Replacing the long-range repulsion in an acyclic C₁₀H₁₂ non-Kekulé diradical by a short-range lower bound

The molecule is C₁₀H₁₂, with the SMILES [CH2]C=C(C=CC=C)C([CH2])=C. Its 10 carbons, numbered in that order, have one π orbital each, and the nine bonds are 1–2–…–7, 8–9, 3–8 and 8–10. The Hamiltonian is H = −t Σ hᵢⱼ + U Σ nᵢ↑nᵢ↓ + Σ Vᵢⱼ(nᵢ − 1)(nⱼ − 1), where hᵢⱼ = Σσ (c†ᵢσ cⱼσ + h.c.) hops along a bond. Here t = 2.4 eV and U = 11.26 eV. The geometry is idealized as flat, with bonds of 1.4 Å and 120° angles; 1–2–3–4, 8–3–4–5, 2–3–8–9, 3–4–5–6 and 4–5–6–7 are trans. The last sum has each pair of atoms once. At r Å apart, Vᵢⱼ is Ohno's form U/√(1 + (Ur/14.4)²) rounded to 0.01 eV, which at the shortest distances gives 7.59 eV at 1.40 Å, 5.25 eV at 2.425 Å and 4.68 eV at 2.80 Å.

E₀ is the lowest energy of this finite Pariser–Parr–Pople model with 10 π electrons. How much of the repulsion can a short-range model keep, while staying below it as an operator?

Bounds are rounded outwards (lower ones down, upper ones up), and the uniform repulsion W is rounded down. Errors come from the printed numbers.

Up to one-body terms the repulsion is ½Σᵢⱼ Vᵢⱼnᵢnⱼ, with Vᵢᵢ = U. Some of its rows are:
atom 1: 11.26, 7.59, 5.25, 3.67, 3.28, 2.51, 2.20, 4.68, 3.28, 5.25
atom 2: 7.59, 11.26, 7.59, 5.25, 4.68, 3.28, 2.77, 5.25, 3.67, 4.68
atom 3: 5.25, 7.59, 11.26, 7.59, 5.25, 3.67, 2.87, 7.59, 5.25, 5.25
atom 4: 3.67, 5.25, 7.59, 11.26, 7.59, 5.25, 3.67, 5.25, 4.68, 3.67
atom 5: 3.28, 4.68, 5.25, 7.59, 11.26, 7.59, 5.25, 3.67, 3.28, 2.87
atom 6: 2.51, 3.28, 3.67, 5.25, 7.59, 11.26, 7.59, 2.87, 2.77, 2.31
atom 7: 2.20, 2.77, 2.87, 3.67, 5.25, 7.59, 11.26, 2.31, 2.20, 1.95
atom 8: 4.68, 5.25, 7.59, 5.25, 3.67, 2.87, 2.31, 11.26, 7.59, 7.59

Put xᵢ = nᵢ − 1, so that Σxᵢ = 0; all eigenvalues below are on such neutral vectors. If V − W is positive semidefinite on them, dropping ½x·(V − W)x can only lower the energy. This is Onsager's argument, and it leaves the repulsion W and a one-body potential. The simpler model's ground state, tried in the full H, also gives an upper bound. A uniform on-site W can be as large as V's least eigenvalue, 1.811 eV, whose charge pattern is (0.11, −0.34, 0.63, −0.36, 0.20, −0.07, 0.01, −0.50, 0.19, 0.15). With W = 1.81 eV, the dropped term's mean in H's numerical ground state is spread over V's eigenvectors as follows.

eigenvalue v | ⟨x²⟩ along it | ½(v − 1.81)⟨x²⟩
1.811 | 0.6364 | 0.0003
2.502 | 0.5934 | 0.205
2.899 | 0.5711 | 0.311
3.490 | 0.5151 | 0.433
5.004 | 0.3392 | 0.542
5.540 | 0.2513 | 0.469
9.361 | 0.1809 | 0.683
10.848 | 0.0739 | 0.334
18.377 | 0.0510 | 0.422

A small semidefinite program then chooses, for each of three ranges, a W that is positive semidefinite on neutral vectors and makes that mean nearly least, and V − W ⪰ 0 is checked exactly after rounding. The table has each entry where some W isn't 0.

atom or pair | V | W on-site | W up to one bond | W up to two bonds
1 | 11.26 | 4.12 | 5.43 | 4.55
2 | 11.26 | 1.48 | 4.44 | 5.28
3 | 11.26 | 1.38 | 4.36 | 6.07
4 | 11.26 | 1.99 | 4.25 | 4.02
5 | 11.26 | 2.55 | 2.98 | 6.26
6 | 11.26 | 1.35 | 4.64 | 8.82
7 | 11.26 | 5.28 | 6.99 | 10.24
8 | 11.26 | 1.07 | 4.57 | 7.20
9 | 11.26 | 4.59 | 4.55 | 7.73
10 | 11.26 | 3.96 | 4.72 | 6.94
1–2 | 7.59 | 0 | 1.79 | 1.84
2–3 | 7.59 | 0 | 1.22 | 2.48
3–4 | 7.59 | 0 | 1.41 | 1.69
3–8 | 7.59 | 0 | 1.41 | 3.28
4–5 | 7.59 | 0 | 0.84 | 1.66
5–6 | 7.59 | 0 | 0.65 | 4.28
6–7 | 7.59 | 0 | 2.48 | 5.97
8–9 | 7.59 | 0 | 1.28 | 4.14
8–10 | 7.59 | 0 | 1.93 | 3.60
1–3 | 5.25 | 0 | 0 | 0.96
2–4 | 5.25 | 0 | 0 | 0.05
2–8 | 5.25 | 0 | 0 | 0.53
3–5 | 5.25 | 0 | 0 | 0.32
3–9 | 5.25 | 0 | 0 | 1.39
3–10 | 5.25 | 0 | 0 | 1.46
4–6 | 5.25 | 0 | 0 | 0.67
4–8 | 5.25 | 0 | 0 | 0.65
5–7 | 5.25 | 0 | 0 | 2.82
9–10 | 5.25 | 0 | 0 | 2.09

Each interacting model's energy is certified by Barta's inequality in Lieb's cone of spin-reflection-positive states, in about 0.2 s. The best determinant found, with Sᶻ = 1, gives −18.032 eV, which is 1.108 eV above the last row's upper bound. Errors are measured from that bound, as shares of this correlation energy.

W | largest eigenvalue of V − W | dropped term's mean in H's state | Σ⟨nᵢ↑nᵢ↓⟩ in the simpler model | E₀ ≥ | E₀ ≤ | lower bound's error
none (Hartree) | 18.38 | 6.306 | degenerate | −27.110 | – | 719%
uniform on-site | 16.57 | 3.399 | 2.00 | −23.219 | −18.238 | 368%
on-site | 15.57 | 2.255 | 1.83 | −21.805 | −18.597 | 241%
up to one bond | 11.27 | 1.153 | 1.74 | −20.417 | −18.988 | 115%
up to two bonds | 5.65 | 0.590 | 1.67 | −19.780 | −19.080 | 58%
all of V | 0.00 | 0.000 | 1.61 | −19.141 | −19.140 | –

Cutting V off in the fluctuations x, while keeping the one-body potential, isn't safe. Taking U alone or U and the bonds' Vᵢⱼ as W leaves least eigenvalues of −9.45 and −10.32 eV in V − W, and gives energies of about −10.998 and −20.469 eV, the first of which is above E₀.